Magnetization steps of spins 1/2 on a sawtooth ring of 9 triangles

All 18 sites have spin s = 1/2. H = Σ J Sᵢ·Sⱼ over 27 bonds:
J = 2 on the path 1–2–…–18, 1–18
J = 1 on 1–3, 1–17, 3–5, 5–7, 7–9, 9–11, 11–13, 13–15, 15–17
Bound the lowest energy E(S) of each total spin. With M the total Sᶻ, which M are provably the ground state's in H − hM?

Bounds on E(S) are rounded outwards (lower ones down, upper ones up). Gaps, steps and percentages come from the printed numbers.

The polarized state has E(9) = 18×0.5 + 9×0.25 = 11.25. A magnon Σ uᵢS⁻ᵢ lowers this by ε if εuᵢ = Σⱼ J sⱼ(uᵢ − uⱼ). Here Σⱼ J sⱼ is 3 on {1,3,5,7,9,11,13,15,17} and 2 on {2,4,6,8,10,12,14,16,18}, which leads to ε(ε − 3/2)²(ε − 4)⁹(ε³ − 3ε² + (9/4)ε − 3/8)² = 0. The largest ε is 4 (9-fold). Magnons are bosons whose hard cores and SᶻSᶻ repulsion (J > 0) only raise the energy, so E(9 − k) ≥ 11.25 − 4k, and ε is the saturation field. A mode with this ε has u = 2 on {1} and −1 on {2,18}, and 0 elsewhere. Others live on {4,5,6}, {8,9,10} and {12,13,14}. No bond joins these sets, so the bound is attained for k ≤ 4, and M jumps by at least 4 at h = 4.

For S = 4, split H − 4.5M into solvable pieces and their symmetry images, whose minima add up to a lower bound. S(A) sums the spins on the sites A, and a ⊗ b → c gives the sizes of two spins and of their sum. M′ is a piece's own M:
  S₁·S(2,18) − 1.5M′ is least at 1/2 ⊗ 1 → 1/2: −1 − 1.5×(1/2) = −1.75 [9 images]
  0.5 S(1,2,3)² − 1.5M′ is least at spin 1/2: 0.5×0.75 − 1.5×(1/2) = −0.375 [9 images]
Bonds in several pieces get their full J: 2×1 = 2 on 1–2 (and bonds equivalent by symmetry). The pieces' fields total 3×1.5 = 4.5 on every site. Subtract the squares' s(s+1) terms, 10.125. The sum is −9×1.75 − 9×0.375 − 10.125 = −29.25, so at M = S, E(S) ≥ −29.25 + 4.5S.

A moment bound minimizes ⟨H⟩ requiring only ⟨O†O⟩ ≥ 0 for spin polynomials O of a given degree (at degree 3, scalars and vectors on connected sites), and that S² acts as S(S+1) in the moments used. From degree 2 it also uses two facts about a sector's lowest state: ⟨[H, Sᵢ·Sⱼ×Sₖ]⟩ = 0, and ⟨[O, [H, O]]⟩ ≥ 0 for O = Σ c Sᵢ·Sⱼ. At S = 4 the sizes are 13 (<0.1 s), 569 (2 s) and 1150 (4 s) moments. Certified bounds on E(S), with the pieces retuned for each S:
S | multiplets | magnons ≥ | pieces ≥ | degree 1 ≥ | degree 2 ≥ | degree 3 ≥ | trial ≤
8 | 17 | 7.250 | 6.750 | −4.251 | 6.787 | 7.160 | 7.250
7 | 135 | 3.250 | 2.250 | −7.806 | 2.403 | 3.016 | 3.250
6 | 663 | −0.750 | −2.250 | −10.917 | −1.703 | −1.000 | −0.750
5 | 2244 | −4.750 | −6.750 | −13.584 | −5.483 | −4.932 | −4.750
4 | 5508 | −8.750 | −11.250 | −15.806 | −8.817 | −8.444 | −8.235
3 | 9996 | −12.750 | −14.250 | −17.584 | −11.450 | −11.068 | −10.882
2 | 13,260 | −16.750 | −15.750 | −18.917 | −13.252 | −13.002 | −12.871
1 | 11,934 | −20.750 | −15.750 | −19.806 | −14.209 | −14.145 | −14.083
0 | 4862 | −24.750 | −15.750 | −20.251 | −14.497 | −14.490 | −14.488

Relative to the spectrum's width, about 11.25 + 14.488 = 25.738, the worst gaps to the trial energies are 40% for magnons (at S = 0), 13% for pieces (at S = 3), 45% for degree 1 (at S = 8), 3.7% for degree 2 (at S = 6) and 0.97% for degree 3 (at S = 6).

M = S is lowest wherever its trial energy − hS is below the lower bound − hS′ of every other spin S′. That proves these steps below saturation:
  M = 0 between h = 0 and −14.145 + 14.488 = 0.343
  M = 1 between h = −14.083 + 14.49 = 0.407 and −13.002 + 14.083 = 1.081
  M = 2 between h = −12.871 + 14.145 = 1.274 and −11.068 + 12.871 = 1.803
  M = 3 between h = −10.882 + 13.002 = 2.12 and −8.444 + 10.882 = 2.438
  M = 4 between h = −8.235 + 11.068 = 2.833 and −4.75 + 8.235 = 3.485
  M = 5 between h = −4.75 + 8.444 = 3.694 and −0.75 + 4.75 = 4
The widest of these, at 1/9 of the full M, spans 17% of the saturation field.